The ground-state spin of Cr₈Cu as a ring of 9

Sites 1…8 are Cr³⁺ (s = 3/2); site 9 is Cu²⁺ (s = 1/2). H = Σ J Sᵢ·Sⱼ over 9 bonds (model values, cm⁻¹):
J = 20 on 1–9, 8–9
J = 12 on 1–2, 2–3, 3–4, 4–5, 5–6, 6–7, 7–8
Without diagonalizing, which total spin from 1/2 to 25/2 has the least energy E(S)? M is the total Sᶻ.

Bounds are rounded outwards (lower ones down, upper ones up). Differences and the percentage come from the printed bounds.

Lieb–Mattis fails on the loop 1–2–3–4–5–6–7–8–9–1, with its 9 antiferromagnetic bonds. A best collinear state turns 2, 4, 6, 8 down and frustrates 1–9, for an energy −219 + 2×15 = −189 and |M| = 1/2.

S(A) sums the spins on the sites A, and a ⊗ b → c gives the sizes of two spins and of their sum. In a coupled state Sᵢ acts as gᵢS(A) (projection theorem), with g = 1 at first. Joining A to B adds the energy K times the product S(A)·S(B), where K = Σ J gᵢgⱼ over the bonds between them:
  Align S(6,8) to 3: g = 1/2.
  S₁ with S₉, 3/2 ⊗ 1/2 → 1: product (2 − 3.75 − 0.75)/2 = −1.25, K = 20, energy −25; g scales by (3.75 − 1.25)/2 = 5/4 and −1/4.
  S(1,9) with S₂, 1 ⊗ 3/2 → 1/2: product (0.75 − 2 − 3.75)/2 = −2.5, K = 12×(5/4) = 15, energy −37.5; g scales by (2 − 2.5)/0.75 = −2/3 and 5/3.
  S(6,8) with S₇, 3 ⊗ 3/2 → 3/2: product (3.75 − 12 − 3.75)/2 = −6, K = 2×12×(1/2) = 12, energy −72; g scales by (12 − 6)/3.75 = 8/5 and −3/5.
  S(1,2,9) with S₃, 1/2 ⊗ 3/2 → 1: product (2 − 0.75 − 3.75)/2 = −1.25, K = 12×(5/3) = 20, energy −25; g scales by (0.75 − 1.25)/2 = −1/4 and 5/4.
  S₄ with S(6,7,8), 3/2 ⊗ 3/2 → 3: product (12 − 3.75 − 3.75)/2 = 2.25, K = 0, energy 0; g scales by 1/2 and 1/2.
  S(1,2,3,9) with S₅, 1 ⊗ 3/2 → 5/2: product (8.75 − 2 − 3.75)/2 = 1.5, K = 0, energy 0; g scales by (2 + 1.5)/8.75 = 2/5 and 3/5.
  S(1,2,3,5,9) with S(4,6,7,8), 5/2 ⊗ 3 → 1/2: product (0.75 − 8.75 − 12)/2 = −10, K = 12×(1/2)×(1/2) + 12×(1/2)×(3/5) + 12×(2/5)×(3/5) + 20×(−1/60)×(2/5) = 701/75, energy −1402/15.
So min E ≤ −2×25 − 37.5 − 72 − 1402/15 = −7589/30, with S = 1/2. A matrix-product state certifies E(1/2) ≤ −272.22. Any sector with a lower bound above that is out.

Split H − 34M into solvable pieces, whose minima add up to a lower bound. M′ is a piece's own M:
  8.5 S₁·S₂ − 17M′ is least at 3/2 ⊗ 3/2 → 1: 8.5×(−2.75) − 17×1 = −40.375; likewise S₇·S₈
  6 S₁·S₉ − 12M′ is least at 3/2 ⊗ 1/2 → 1: 6×(−1.25) − 12×1 = −19.5; likewise S₈·S₉
  12 S₂·S₃ − 12M′ is least at 3/2 ⊗ 3/2 → 0: 12×(−3.75) − 12×0 = −45; likewise S₆·S₇
  12 S₃·S₄ − 22M′ is least at 3/2 ⊗ 3/2 → 1: 12×(−2.75) − 22×1 = −55; likewise S₅·S₆
  12 S₄·S₅ − 12M′ is least at 3/2 ⊗ 3/2 → 0: 12×(−3.75) − 12×0 = −45
  3.5 S₁·S(2,9) − 5M′ is least at 3/2 ⊗ 2 → 1/2: 3.5×(−4.5) − 5×(1/2) = −18.25; likewise S₈·S(7,9)
  10.5 S₉·S(1,8) is least at 1/2 ⊗ 3 → 5/2: 10.5×(−2) = −21
Bonds in several pieces get their full J: 8.5 + 3.5 = 12 on 1–2; 10.5 + 6 + 3.5 = 20 on 1–9 (and bonds equivalent by symmetry). The pieces' fields total 17 + 12 + 5 = 34 on 1, 2, 7, 8; 22 + 12 = 34 on 3, 4, 5, 6; 2×12 + 2×5 = 34 on 9. The sum is −2×40.375 − 2×19.5 − 2×45 − 2×55 − 45 − 2×18.25 − 21 = −422.25, so at M = S, E(S) ≥ −422.25 + 34S. That reaches −272.22 at S ≈ 4.41, and excludes S ≥ 9/2.

A moment bound minimizes ⟨H⟩ requiring only ⟨O†O⟩ ≥ 0 for spin polynomials O of a given degree (at degree 3, scalars and vectors on connected sites), and that S² acts as S(S+1) in the moments used. Optimality adds two facts about a sector's lowest state: ⟨[H, Sᵢ·Sⱼ×Sₖ]⟩ = 0, and ⟨[O, [H, O]]⟩ ≥ 0 for O = Σ c Sᵢ·Sⱼ. Certified bounds on E(S) (costs are for S = 1/2), with a dash where one wasn't run:
S | multiplets | degree 1 (20 moments, <0.1 s) ≥ | degree 2 (346, 0.5 s) ≥ | + optimality (346, 0.8 s) ≥ | + degree 3 (735, 2 s) ≥ | trial ≤
1/2 | 1364 | −359.29 | −275.09 | −274.25 | −272.91 | −272.22
3/2 | 2400 | −355.62 | −271.79 | −270.92 | −269.37 | −268.00
5/2 | 2905 | −343.09 | −259.84 | – | – | –
7/2 | 2856 | −324.29 | −240.38 | – | – | –
The spins not listed are already excluded.

Degree 1 removes none; degree 2 removes S = 3/2, 5/2 and 7/2. E(1/2) is enclosed to 0.69 cm⁻¹ (0.25% of 272.22). So the ground state has S = 1/2, as the collinear state suggests. The lowest level of another spin lies between −269.37 + 272.22 = 2.85 and −268 + 272.91 = 4.91 cm⁻¹ higher.

Uncertified, symmetrized ⟨Sᵢ·Sⱼ⟩ at S = 1/2 in the last relaxation (trial state in brackets), for one bond of each symmetry class: −3.07 (−3.06) on 1–2, −0.86 (−0.86) on 1–9, −2.60 (−2.59) on 2–3, −2.95 (−2.95) on 3–4, −2.62 (−2.61) on 4–5.